Deep tunnelling of CD₃ in ethyl hydroperoxide

The CD₃ group of ethyl hydroperoxide (SMILES CCOO), with the dihedrals O–O–C–C near 175° and C–O–O–H near 120°, turns about its C–C bond. In cm⁻¹, on 2π-periodic functions,

H = −3.64 d²/dφ² + V, V = 1024(1 − cos 3φ)/2 − 5(1 − cos 6φ)/2.

V was fitted to MP2/def2-TZVP energies along a relaxed scan, and F = 3.64 comes from the reduced moment of inertia; the rounded numbers define H.

The ground state, of energy E₀, has period 2π/3. The lowest level whose state gains a phase exp(2πi/3) over that angle lies higher by δ. Bound δ without subtracting two energies. All claims are about this model, not about experiment.

Bounds on E₀, δ and the integrals M and R are rounded outwards (lower ones down, upper ones up), but the tabulated q± and ψ± to the nearest. Ratios, percentages and bounds on δ come from the printed numbers.

Put θ = 3φ, let ψ be the ground state, and write M = ∫ψ² dθ and R = ∫ψ⁻² dθ over one period. Write the other state as fψ, with f(θ + 2π) = exp(2πi/3)f(θ). Then δ = min 32.76∫ψ²|f′|²/∫ψ²|f|². Over any period f changes by √3|f|, so by Cauchy–Schwarz 3|f|² ≤ R∫ψ²|f′|², and δ ≥ 98.28/(MR). Since 4·5 < 1024, V rises all the way from θ = 0 to π, and ψ falls. Now try f = 1 + (exp(2πi/3) − 1)t, with t(θ) = R⁻¹∫₀^θ ψ⁻². It has |f|² = 1 − 3t(1 − t), and ψ²t ≤ θ/R up to π, so ∫ψ²|f|² ≥ M − 3π²/R and δ ≤ 98.28/(MR − 3π²).

A rough E₀ is enough. With c = cos θ, exp(2.64c) has local energy 278.6759 − 425.5136c + 233.3241c² ≥ 84.6, which is Barta's lower bound. The state cos^10(θ/2) has ⟨c⟩ = 10/11 and energy 32.76·10²/76 + 1024/22 − 5·21/(11·12) ≈ 43.11 + 46.55 − 0.80. So 84.6 ≤ E₀ ≤ 88.9.

Start at the barrier top with ψ = 1, ψ′ = 0, and follow ψ″ = qψ, q = (V − E₀)/32.76, into the well. By Sturm's comparison a larger q makes ψ larger. On 6 steps of 30°, use q₊ = (max V − 84.6)/32.76 or q₋ = (min V − 88.9)/32.76, with values of ψ± at each step's end:

θ | V | q₋ | q₊ | ψ₋ | ψ₊
180° to 150° | 1024.0 to 954.2 | 26.41 | 28.68 | 7.41 | 8.28
150° to 120° | 954.2 to 764.3 | 20.62 | 26.54 | 84.6 | 125
120° to 90° | 764.3 to 507.0 | 12.76 | 20.75 | 622 | 1440
90° to 60° | 507.0 to 252.3 | 4.986 | 12.89 | 2550 | 10700
60° to 30° | 252.3 to 67.3 | −0.6580 | 5.118 | 5360 | 44500
30° to 0° | 67.3 to 0.0 | −2.714 | −0.5267 | held | 95000

The first entries are cosh(5.139π/6) and cosh(5.355π/6). ψ₋ is held constant from the step on which it would turn down, since the true ψ keeps rising. Integrating exactly, M ≤ 2∫ψ₊² ≤ 6.22×10⁹ and R ≤ 2∫ψ₋⁻² ≤ 0.390, which already proves δ ≥ 4.05×10⁻⁸ cm⁻¹. The table refines the steps, and its starred rows use 88.698 ≤ E₀ ≤ 88.699, from 13 plane waves and a Schur complement.

steps | M | R | δ | upper/lower | time
6 | [5.02×10⁷, 6.22×10⁹] | [0.373, 0.390] | [4.05×10⁻⁸, 5.25×10⁻⁶] | 130 | 1 ms
20 | [3.15×10⁸, 1.42×10⁹] | [0.3739, 0.3767] | [1.83×10⁻⁷, 8.35×10⁻⁷] | 4.6 | 2 ms
100 | [5.57×10⁸, 8.20×10⁸] | [0.3742, 0.3755] | [3.19×10⁻⁷, 4.72×10⁻⁷] | 1.48 | 7 ms
500 | [6.23×10⁸, 7.34×10⁸] | [0.37437, 0.37531] | [3.56×10⁻⁷, 4.22×10⁻⁷] | 1.19 | 30 ms
2500 | [6.37×10⁸, 7.18×10⁸] | [0.37440, 0.37529] | [3.64×10⁻⁷, 4.13×10⁻⁷] | 1.13 | 200 ms
2500* | [6.411×10⁸, 6.484×10⁸] | [0.375229, 0.375243] | [4.039×10⁻⁷, 4.086×10⁻⁷] | 1.012 | 200 ms
20000* | [6.4430×10⁸, 6.4522×10⁸] | [0.3752350, 0.3752368] | [4.0593×10⁻⁷, 4.0652×10⁻⁷] | 1.0015 | 1.4 s

At 2500 steps the rough E₀ accounts for 90% of ln(upper/lower). In the end E₀ is known to 0.001 cm⁻¹ and δ to 5.9×10⁻¹⁰, or 0.15% of itself; subtraction would need both levels to 12 digits (uncertified, it gives 4.0622×10⁻⁷). Half a tunnelling period of the CD₃ group in ethyl hydroperoxide is about 4.1×10⁻⁵ s. Mathieu's deep-well formula 196.56·√(2/π)·s^(3/4)·exp(−4√s), with s = 1024/32.76 ≈ 31.2576 and the term −5(1 − cos 6φ)/2 ignored, gives 4.02×10⁻⁷, or 0.990 times the lower bound.

Gaps and ratios use the printed bounds unless stated. Intermediate decimals and uncertified values are each rounded from full precision. The final bounds are the row with 20000 steps, and the worked staircase is the first row.